Frustrating spins 1/2 on a 13-site fragment of the triangular lattice

All 13 sites have spin s = 1/2. H = Σ J Sᵢ·Sⱼ over 20 bonds:
J = 3 on 2–5, 2–6, 3–8, 3–9, 5–11, 6–11, 8–12, 9–12
J = 2 on 1–5, 4–9, 5–10, 6–7, 7–8, 9–13
J = x on 1–2, 3–4, 5–6, 8–9, 10–11, 12–13
As x rises from 0, bound the first point x* at which the ground state's total spin changes.

Bounds are rounded outwards (lower ones down, upper ones up), and the intercepts and slopes of the states' lines are rounded up. Percentages come from the printed bounds.

Write H = A + xB. For x ≤ 0, Lieb–Mattis applies to the sublattices {1,2,3,4,7,10,11,12,13} and {5,6,8,9}, of spins 9×1/2 = 9/2 and 4×1/2 = 2, so S = 5/2. Let E be the lowest energy with S = 5/2, and F that of the other 6 sectors. Certified diagonalization (0.2 s) gives, at x = 0:
S | multiplets | energy ≥ | slope ⟨B⟩ ≤
1/2 | 429 | −13.650 | 1.107
3/2 | 572 | −13.811 | 1.176
5/2 | 429 | −13.965 | 1.241
7/2 | 208 | −9.830 | 1.232
9/2 | 65 | −5.192 | 1.258
11/2 | 12 | 1.867 | 1.389
The one sector left out has energy ≥ 8.999.

Split B into solvable pieces:
  S₁·S₂ ≥ −(1/2)×(1/2 + 1) = −0.75; likewise S₃·S₄, S₁₀·S₁₁ and S₁₂·S₁₃
  S₅·S₆ ≥ −(1/2)×(1/2 + 1) = −0.75; likewise S₈·S₉
So B ≥ −4×0.75 − 2×0.75 = −4.5. By Weyl, F ≥ −13.811 − 4.5x while E's state at x = 0 gives E ≤ −13.964 + 1.241x, so x* ≥ 0.153/5.741 ≥ 0.0266.

E and F are concave, so they lie above their chords and below their states' lines ⟨A⟩ + x⟨B⟩. The spin holds while one of E's lines is under F's chords, and has changed once one of F's lines is under E's chords. A coarse scan first finds the spin changed at x = 2, so start there.
x = 2: E ≥ −11.861 with line −13.341 + 0.741x, and F ≥ −12.442 (S = 3/2) with line −12.073 − 0.183x.
  −13.964 + 1.241x minus F's chord is −0.153 at 0 and 0.96 at 2, so x* ≥ 2×0.153/1.113 ≥ 0.27.
  −12.073 − 0.183x minus E's chord is 1.892 at 0 and −0.578 at 2, so x* ≤ 2×1.892/2.47 ≤ 1.54.
x = 1: E ≥ −12.795 with line −13.875 + 1.082x, and F ≥ −12.74 (S = 3/2) with line −13.675 + 0.936x.
  [0, 1] is safe: at worst, at 1, −12.793 < −12.740.
  −13.875 + 1.082x minus F's chord is −0.053 at 1 and 0.731 at 2, so x* ≥ 1 + 1×0.053/0.784 ≥ 1.06.
  −12.073 − 0.183x minus E's chord is 0.539 at 1 and −0.578 at 2, so x* ≤ 1 + 1×0.539/1.117 ≤ 1.49.
x = 1.3: E ≥ −12.481 with line −13.788 + 1.006x, and F ≥ −12.476 (S = 3/2) with line −13.542 + 0.821x.
  [1, 1.3] is safe: at worst, at 1.3, −12.480 < −12.476.
  −13.788 + 1.006x minus F's chord is −0.0042 at 1.3 and 0.666 at 2, so x* ≥ 1.3 + 0.7×0.0042/0.6702 ≥ 1.304.
  −13.542 + 0.821x minus E's chord is 0.0063 at 1.3 and −0.039 at 2, so x* ≤ 1.3 + 0.7×0.0063/0.0453 ≤ 1.398.
x = 1.45: E ≥ −12.334 with line −13.726 + 0.961x, and F ≥ −12.433 (S = 3/2) with line −12.639 + 0.143x.
  −13.788 + 1.006x minus F's chord is −0.0042 at 1.3 and 0.1037 at 1.45, so x* ≥ 1.3 + 0.15×0.0042/0.1079 ≥ 1.305.
  −12.639 + 0.143x minus E's chord is 0.0279 at 1.3 and −0.09765 at 1.45, so x* ≤ 1.3 + 0.15×0.0279/0.12555 ≤ 1.334.
x = 1.32: E ≥ −12.4608 with line −13.7809 + 1.0002x, and F ≥ −12.4592 (S = 3/2) with line −13.5311 + 0.8121x.
  [1.3, 1.32] is safe: at worst, at 1.32, −12.4606 < −12.4592.
  −13.7809 + 1.0002x minus F's chord is −0.001436 at 1.32 and 0.10239 at 1.45, so x* ≥ 1.32 + 0.13×0.001436/0.103826 ≥ 1.3217.
  −13.5311 + 0.8121x minus E's chord is 0.001672 at 1.32 and −0.019555 at 1.45, so x* ≤ 1.32 + 0.13×0.001672/0.021227 ≤ 1.3303.
x = 1.335: E ≥ −12.4458 with line −13.7752 + 0.9959x, and F ≥ −12.4525 (S = 3/2) with line −12.7261 + 0.2051x.
  −13.7809 + 1.0002x minus F's chord is −0.001436 at 1.32 and 0.006867 at 1.335, so x* ≥ 1.32 + 0.015×0.001436/0.008303 ≥ 1.3225.
  −12.7261 + 0.2051x minus E's chord is 0.005432 at 1.32 and −0.0064915 at 1.335, so x* ≤ 1.32 + 0.015×0.005432/0.0119235 ≤ 1.3269.
x = 1.325: E ≥ −12.4558 with line −13.779 + 0.9988x, and F ≥ −12.4552 (S = 3/2) with line −13.5282 + 0.81x.
  [1.32, 1.325] is safe: at worst, at 1.325, −12.4556 < −12.4552.
  −13.7752 + 0.9959x minus F's chord is −0.0004325 at 1.325 and 0.0068265 at 1.335, so x* ≥ 1.325 + 0.01×0.0004325/0.007259 ≥ 1.3255.

So 1.3255 ≤ x* ≤ 1.3269. The width is 0.11% of the lower end, and Weyl's bound reached 2.0% of that end. To first order in x, S = 1/2 would cross at (−13.65 + 13.965)/(1.241 − 1.107) ≈ 2.35. Classical spins start to cant near 1.08. Further diagonalization finds a ground state with S = 3/2 at x = 1.33 and 2; S = 1/2 at x = 3, 4, 6, 10 and 20.